A one-dimensional mixture of three Fermi gases with contact repulsion

Spinless particles fill an infinite line, with ħ = 1, total density 1 and pair potentials λc δ(x − x′). We bound the ground-state energy per particle, E, at λ = 0.05, 0.1, 1 and 10.

Species | Density | Mass | c with A | c with B | c with C
A (fermion) | 0.1 | 1 | – | 1 | 3
B (fermion) | 0.8 | 1 | 1 | – | 4
C (fermion) | 0.1 | 1 | 3 | 4 | –

Bounds on E and e(γ) are rounded outwards (lower ones down, upper ones up). Gaps come from the printed numbers.

A Lieb–Liniger gas of density n, inverse mass μ and coupling g has the energy density μn³e(γ)/2, with γ = g/(μn). Here e rises from γ at weak coupling to π²/3, and is enclosed from its integral equation, at the unrounded γ. The lowest state of any symmetry is bosonic, so this is a lower bound for any set of species that share μ and g. Split H into such pieces, where the μ's of those that hold a species add to at most its 1/mass, and the g's of those that hold a pair to at most its λc. The pieces' energies add to a lower bound. Like fermions never meet, so their coupling counts as ∞.

λ | Piece | n | μ | g | γ | e(γ) ≥ | Energy
0.05 | ABC | 1 | 0.0044 | 0.05 | 11.4 | 2.3987 | 0.00528
0.05 | AC | 0.2 | 0.12 | 0.1 | 4.17 | 1.6180 | 0.00078
0.05 | BC | 0.9 | 0.0075 | 0.15 | 22.2 | 2.7730 | 0.00758
0.05 | A | 0.1 | 0.8756 | ∞ | ∞ | 3.2898 | 0.00144
0.05 | B | 0.8 | 0.9881 | ∞ | ∞ | 3.2898 | 0.83217
0.05 | C | 0.1 | 0.8681 | ∞ | ∞ | 3.2898 | 0.00143
So E ≥ 0.8486.
0.1 | ABC | 1 | 0.0089 | 0.1 | 11.2 | 2.3911 | 0.01064
0.1 | AC | 0.2 | 0.23 | 0.2 | 4.35 | 1.6532 | 0.00152
0.1 | BC | 0.9 | 0.015 | 0.3 | 22.2 | 2.7730 | 0.01516
0.1 | A | 0.1 | 0.7611 | ∞ | ∞ | 3.2898 | 0.00125
0.1 | B | 0.8 | 0.9761 | ∞ | ∞ | 3.2898 | 0.82206
0.1 | C | 0.1 | 0.7461 | ∞ | ∞ | 3.2898 | 0.00123
So E ≥ 0.8518.
1 | ABC | 1 | 0.089 | 1 | 11.2 | 2.391 | 0.1064
1 | AC | 0.2 | 0.76 | 2 | 13.2 | 2.493 | 0.0076
1 | BC | 0.9 | 0.149 | 3 | 22.4 | 2.776 | 0.1508
1 | A | 0.1 | 0.151 | ∞ | ∞ | 3.289 | 0.0002
1 | B | 0.8 | 0.762 | ∞ | ∞ | 3.289 | 0.6416
1 | C | 0.1 | 0.002 | ∞ | ∞ | 3.289 | 3×10⁻⁶
So E ≥ 0.906.
10 | ABC | 1 | 0.55 | 10 | 18.2 | 2.676 | 0.7359
10 | BC | 0.9 | 0.45 | 30 | 74.1 | 3.119 | 0.5116
10 | A | 0.1 | 0.45 | ∞ | ∞ | 3.289 | 0.0007
So E ≥ 1.248. Unused coupling: AC 20.

From above, a group of species shares one Lieb–Liniger wavefunction, with μ averaged over its particles and g over its pairs. Groups that overlap are independent, and add the mean field λc n n′ for each two of their species. Separate domains divide the line; n is then the density inside one, and its energy is weighted by its share.

λ | Group | Domain (share) | n | μ | g | γ | e(γ) ≤ | Energy
0.05 | A | 1 (1) | 0.1 | 1 | ∞ | ∞ | 3.2899 | 0.00164
0.05 | B | 1 (1) | 0.8 | 1 | ∞ | ∞ | 3.2899 | 0.84221
0.05 | C | 1 (1) | 0.1 | 1 | ∞ | ∞ | 3.2899 | 0.00164
Mean field adds 0.02150, so E ≤ 0.8670.
0.1 | A | 1 (1) | 0.1 | 1 | ∞ | ∞ | 3.2899 | 0.00164
0.1 | B | 1 (1) | 0.8 | 1 | ∞ | ∞ | 3.2899 | 0.84221
0.1 | C | 1 (1) | 0.1 | 1 | ∞ | ∞ | 3.2899 | 0.00164
Mean field adds 0.04300, so E ≤ 0.8885.
1 | AC | 1 (1) | 0.2 | 1 | ∞ | ∞ | 3.290 | 0.0132
1 | B | 1 (1) | 0.8 | 1 | ∞ | ∞ | 3.290 | 0.8422
Mean field adds 0.4000, so E ≤ 1.256.
10 | A | 1 (0.1) | 1 | 1 | ∞ | ∞ | 3.290 | 0.1645
10 | B | 2 (0.8) | 1 | 1 | ∞ | ∞ | 3.290 | 1.3160
10 | C | 3 (0.1) | 1 | 1 | ∞ | ∞ | 3.290 | 0.1645
So E ≤ 1.645.

Method | λ = 0.05 | λ = 0.1 | λ = 1 | λ = 10
E ≥, pieces of one species (0.02 s per λ) | 0.8454 | 0.8454 | 0.845 | 0.845
E ≥, pieces of up to two species (0.06 s) | 0.8481 | 0.8508 | 0.893 | 1.120
E ≥, pieces of up to three species (0.07 s) | 0.8486 | 0.8518 | 0.906 | 1.248
E ≤, all independent | 0.8670 | 0.8885 | 1.276 | 5.146
E ≤, one group | 1.6450 | 1.6450 | 1.645 | 1.645
E ≤, all apart | 1.6450 | 1.6450 | 1.645 | 1.645
E ≤, best grouping | 0.8670 | 0.8885 | 1.256 | 1.645
best gap/upper bound | 2.1% | 4.1% | 28% | 24%